Particular solutions in a convex pentagon

The vertices are A(0, 0), B(4, 0), C(5, 1), D(4, 2) and E(0, 2), anticlockwise. Enclose the lowest eigenvalues of the continuum −∇² with hard walls.

Bounds are rounded outwards (lower ones down, upper ones up), and the relative error ε is rounded up.

In polar coordinates about a corner, with θ = 0 on the next side and continuous across the polygon, write [ν] = J_ν(1.72r) sin νθ. If ν is a multiple of 180°/angle, this vanishes on both adjacent sides. The sum u of the terms below solves −∇²u = 1.72²u exactly, and is fitted to be small on the walls. Every fit starts from an accurate finite-element estimate of the level.

corner | angle | terms | r, θ at (2.2, 1) | value there
A | 90° | 2.15[2] + 2.93[4] + 1.35[6] | 2.417, 24.4° | 1.4489
B | 135° | 0.81[4/3] − 0.07[8/3] − 1.39[4] − 0.74[16/3] | 2.059, 105.9° | −0.0720
C | 90° | −2[2] + 0.09[4] | 2.800, 45.0° | −0.2210
D | 135° | 0.74[4/3] + 0.63[8/3] − 2.46[4] + 1.27[16/3] | 2.059, 29.1° | −0.0327
E | 90° | 0.33[2] + 0.68[4] | 2.417, 65.6° | −0.1245

side | u at its midpoint, corner by corner | proved bound on its size along the side
AB | 0.1237 − 0.1658 + 0.0309 = −0.0112 | 0.013
BC | 0.1455 − 0.2244 + 0.0785 = −0.0004 | 0.0083
CD | −0.0788 + 0.0770 + 0.0032 = 0.0014 | 0.0071
DE | 0.0426 − 0.2448 + 0.1926 = −0.0096 | 0.014
EA | 0.0611 − 0.0976 + 0.0383 = 0.0018 | 0.0031

On the disc of radius 1 about (2.2, 1), the angular mean of u is 0.999 J₀(1.72r), whose square integrates to 0.999²π×1²(J₀² + J₁²), with J₀ = 0.386 and J₁ = 0.579 at the rim. So ‖u‖ ≥ 1.23. Then ε = (wall maximum)√area/‖u‖ ≤ 0.014√9/1.23 ≤ 0.035, and Moler–Payne puts a level between 1.72²/(1 ± ε), in [2.85, 3.07]. It is λ₁, since finite elements prove λ₂ ≥ 4.36. Longer sums, with the wavenumber refitted, give:

terms | relative error ε | lower | upper | time
16 | 0.011 | 2.918 | 2.984 | 0.1 s
24 | 0.00022 | 2.9504 | 2.9518 | 0.2 s
32 | 5.2×10⁻⁶ | 2.951047 | 2.951079 | 0.2 s
40 | 5.9×10⁻⁸ | 2.95106277 | 2.95106313 | 0.3 s

With one corner left out and all 32 terms placed at the others, ε is 0.018 without B (ν = 4/3), 0.018 without D (ν = 4/3), 1.1×10⁻⁵ without A (ν = 2), 1.1×10⁻⁵ without E (ν = 2) and 5.7×10⁻⁶ without C (ν = 2).

Higher levels are enclosed in the same way, and numbered by finite-element bounds on their neighbours.

level | the one before ≤ | the next ≥ | ε, 40 terms | enclosure
2 | 2.96 | 6.70 | 1.8×10⁻⁷ | 4.3942311 to 4.3942328
3 | 4.40 | 9.88 | 3.2×10⁻⁷ | 6.7720419 to 6.7720464
4 | 6.78 | 10.2 | 3.3×10⁻⁶ | 10.038846 to 10.038913